A donor in a square quantum well in a strong magnetic field

A unit charge sits at the origin, and the electron is kept to −1 < z < 3 by hard walls, with no image forces. In effective atomic units the nonrelativistic electron has H = ½(p + A)² − 100 − 1/r, with A = 100(−y, x, 0), so B = 200, and the lowest Landau level is at 0. In the 3D continuum, enclose E, the lowest level with L_z = −2.

Bounds, including those on constants and percentages, are rounded outwards (lower ones down, upper ones up), as are the least and greatest depths. Gaps and percentages come from the printed numbers.

Binding is measured from the empty well's lowest level, (1/32)π² ≈ 0.308425.

The Landau level n costs 200n. Let Vₙ(z) be the attraction's element between levels 0 and n. A unit charge at the origin has V₀ = 10·[(3 − 4ζ² + 4ζ⁴)g + 6ζ − 4ζ³]/8, with ζ = 10·|z| and g = √π exp(ζ²) erfc ζ. That peaks at (3/8)√(100π) ≤ 6.65, where (Vₙ/V₀)² = 1/12, 3/128 and 5/512 for n = 1, 2, 3, and falls as 1/|z| − 0.015/|z|³. On n ≥ 1, a computed matrix norm gives 1/r ≤ 0.53n√B, so the attraction and E use at most 0.53/√200 + 0.30843/200 ≤ 0.04 of those levels' cost. Completing the square on them puts E between the lowest levels of the 1D wells V₀ and
  W = V₀ + Y/0.96,  Y = Σ Vₙχₙ over all n ≥ 1.
Freezing z gives χₙ = Vₙ/(200n), and Schur's test allows the smoothed χₙ = (200n + ½p_z²)⁻¹Vₙ, taken on the whole line. The table's Y is summed from unrounded Vₙ.
z | axial attraction | V₀ | V₁ | V₂ | frozen Y | smoothed Y
0 | ∞ | 6.65 | 1.92 | 1.0 | 0.022 | 0.018
0.05 | 20.0 | 6.19 | 1.57 | 0.73 | 0.014 | 0.013
0.1 | 10.0 | 5.34 | 1.04 | 0.39 | 0.0059 | 0.0060
0.2 | 5.00 | 3.86 | 0.425 | 0.097 | 9.3e-4 | 0.0011
0.4 | 2.50 | 2.30 | 0.0985 | 0.0095 | 4.9e-5 | 5.6e-5
1 | 1.00 | 0.985 | 0.00817 | 1.6e-4 | 3.3e-7 | 3.4e-7

The nodes of u″ = −q²u, q² = 2(depth + ε), count the levels below ε. Take ε = −3.06 with the frozen W's greatest depth in each step, and ε = −2.24 with V₀'s least. Start from u(−1) = 0, and carry q and u′/u unrounded.
z | greatest | q | final u′/u | least | q | final u′/u
−1 to −0.47 | 2.01 | 1.45i | 2.24 | 0.985 | 1.58i | 2.31
−0.47 to −0.33 | 2.7 | 0.849i | 1.79 | 1.99 | 0.707i | 1.80
−0.33 to −0.23 | 3.53 | 0.970 | 1.43 | 2.69 | 0.949 | 1.45
−0.23 to −0.16 | 4.4 | 1.64 | 1.13 | 3.52 | 1.60 | 1.15
−0.16 to −0.11 | 5.18 | 2.06 | 0.870 | 4.38 | 2.07 | 0.885
−0.11 to −0.06 | 6.05 | 2.45 | 0.545 | 5.16 | 2.42 | 0.567
−0.06 to 0.01 | 6.67 | 2.69 | 0.0328 | 6.03 | 2.75 | 0.0282
0.01 to 0.07 | 6.65 | 2.68 | −0.401 | 5.86 | 2.69 | −0.409
0.07 to 0.12 | 5.88 | 2.37 | −0.698 | 4.99 | 2.35 | −0.700
0.12 to 0.17 | 5.01 | 1.97 | −0.926 | 4.24 | 2.00 | −0.933
0.17 to 0.24 | 4.25 | 1.54 | −1.17 | 3.41 | 1.53 | −1.17
0.24 to 0.33 | 3.43 | 0.860 | −1.38 | 2.69 | 0.949 | −1.41
0.33 to 0.5 | 2.7 | 0.849i | −1.64 | 1.88 | 0.849i | −1.68
0.5 to 0.7 | 1.9 | 1.52i | −1.75 | 1.38 | 1.31i | −2.01
0.7 to 3 | 1.39 | 1.83i | 1.79 | 0.332 | 1.95i | 1.99 (after a node)
With 0 and 1 nodes, −3.06 ≤ E ≤ −2.24.

With fine steps, and χ₁ to χ_N smoothed and used in the trial f(z)(|0⟩ + Σχₙ|n⟩):
N | lower | upper | gap/binding | seconds
0 | −2.6830 | −2.6784 | 0.15% | 0.2
1 | −2.68262 | −2.68170 | 0.031% | 0.2
3 | −2.68258 | −2.68212 | 0.015% | 0.2
10 | −2.68257 | −2.68217 | 0.013% | 0.2
40 | −2.68257 | −2.68217 | 0.013% | 0.2
Relative gaps use the electron's binding energy at the best upper bound, 2.990595. The adiabatic approximation, which keeps V₀ alone, has its level between −2.67859 and −2.67844. So the fine steps account for a gap of at most 0.0051%, and that approximation misses between 0.11% and 0.14% of the binding.

The adiabatic state has ⟨V₀⟩ ≈ 3.76, ⟨z⟩ ≈ 0.077 and √⟨z²⟩ ≈ 0.380 (uncertified), and rms distance from the axis √(6/200) ≈ 0.173.

Varying the lower wall's z at fixed width:
lower wall's z | lower | upper
0 | −0.427198 | −0.427118
−0.5 | −1.96047 | −1.96010
−1 | −2.68257 | −2.68217
−1.5 | −2.78653 | −2.78614
−2 | −2.79845 | −2.79806